Bottom of the lowest band, from local energies, in a rectangular lattice with plane group p2mg

A particle in the infinite continuum has H = −∇² + V, where

V = 0.2 C₁ + 0.3 C₂
C₁ = cos y
C₂ = sin x sin y

The coordinates are the phases bᵢ·r of the cell's reciprocal basis, so ∇² = ∂x² + 1.5∂y², with energies in units of ħ²b₁²/2m. Reciprocal vectors G = (h, j) have integer entries, and |G|² = h² + 1.5j². Bound the least energy E₀, which is measured from V's mean.

Bounds are rounded outwards (lower ones down, upper ones up). Percentages come from the printed numbers.

Term by term V ≥ −(0.2×1 + 0.3×1) = −0.5, and subdividing the cell proves V ≥ v = −0.361. To improve on E₀ ≥ −0.361, write H = (∇ + ∇S)†·(∇ + ∇S) + ε, with S real and periodic. Here ε = V + ∇²S − |∇S|² is the local energy of exp(−S). The first term is nonnegative and annihilates exp(−S), so min ε ≤ E₀ ≤ max ε (Barta).

Build S from C₁ and C₂. Each symmetrized wave C below has −∇²C = tC, so its coefficient in ∇Cᵢ·∇Cⱼ is that in CᵢCⱼ times (tᵢ + tⱼ − t)/2.

wave | t | size at most
C₁ | 1.5 | 1
C₂ | 2.5 | 1
C₃ = cos 2x | 4 | 1
C₄ = cos 2y | 6 | 1
C₅ = sin x sin 2y | 7 | 1
C₆ = cos 2x cos 2y | 10 | 1

C₁² = 1/2 + (1/2) C₄, so |∇C₁|² = 3/4 − (3/4) C₄
C₁C₂ = (1/2) C₅, so ∇C₁·∇C₂ = −(3/4) C₅
C₂² = 1/4 − (1/4) C₃ − (1/4) C₄ + (1/4) C₆, so |∇C₂|² = 5/8 − (1/8) C₃ + (1/8) C₄ − (5/8) C₆

For S = s₁C₁ + s₂C₂, ε has mean −0.75 s₁² − 0.625 s₂², and its terms include C₁ times 0.2 − 1.5 s₁ and C₂ times 0.3 − 2.5 s₂.

The coefficients 2/15 and 0.12 would make ∇²S cancel V. Tuned for a term-by-term estimate, S = 0.13 C₁ + 0.12 C₂ gives
ε = −0.021675 + 0.005 C₁ + 0.0018 C₃ + 0.010875 C₄ + 0.0234 C₅ + 0.009 C₆.
The waves add up to at most 0.05008 in size, so E₀ ≥ −0.0718.

Subdivision proves −0.0505 ≤ ε ≤ 0.006 everywhere.

Since min ε is concave in S, it can be maximized numerically, and then proved by subdivision. The listed waves join S in order of their terms' sizes in the last ε above. The shortfall is measured from the upper end of −0.02210983 ≤ E₀ ≤ −0.02210981, which Ritz's method and a Schur complement give in 497 fully symmetric functions (the ground state is positive, so it has that symmetry).

waves in S | rounded coefficients of C₁, C₂ | E₀ ≥ | relative shortfall | time
C₁ and C₂ | 0.12, 0.11 | −0.0450 | 104% | 30 ms
+ C₄, C₅ | 0.13, 0.12 | −0.0312 | 41% | 33 ms
+ C₃, C₆ | 0.13, 0.12 | −0.0238 | 7.6% | 55 ms
+ 6 more from the previous row's ε | 0.13, 0.12 | −0.02223 | 0.54% | 73 ms
+ 12 more from the previous row's ε | 0.13, 0.12 | −0.0221115 | 0.0076% | 0.2 s

Add one wave to C₁ and C₂ and optimize again. C₃ with a rounded coefficient of 0.00079 gives E₀ ≥ −0.0419 (removing 14% of the shortfall) and C₅ with 0.0019 gives −0.0380 (31%). C₄ and C₆ each remove little or nothing.

Second-order perturbation theory gives −0.2²×(1/2)/1.5 − 0.3²×(1/4)/2.5 ≈ −0.02233, which is provably too low, by about 1.0% of |E₀|.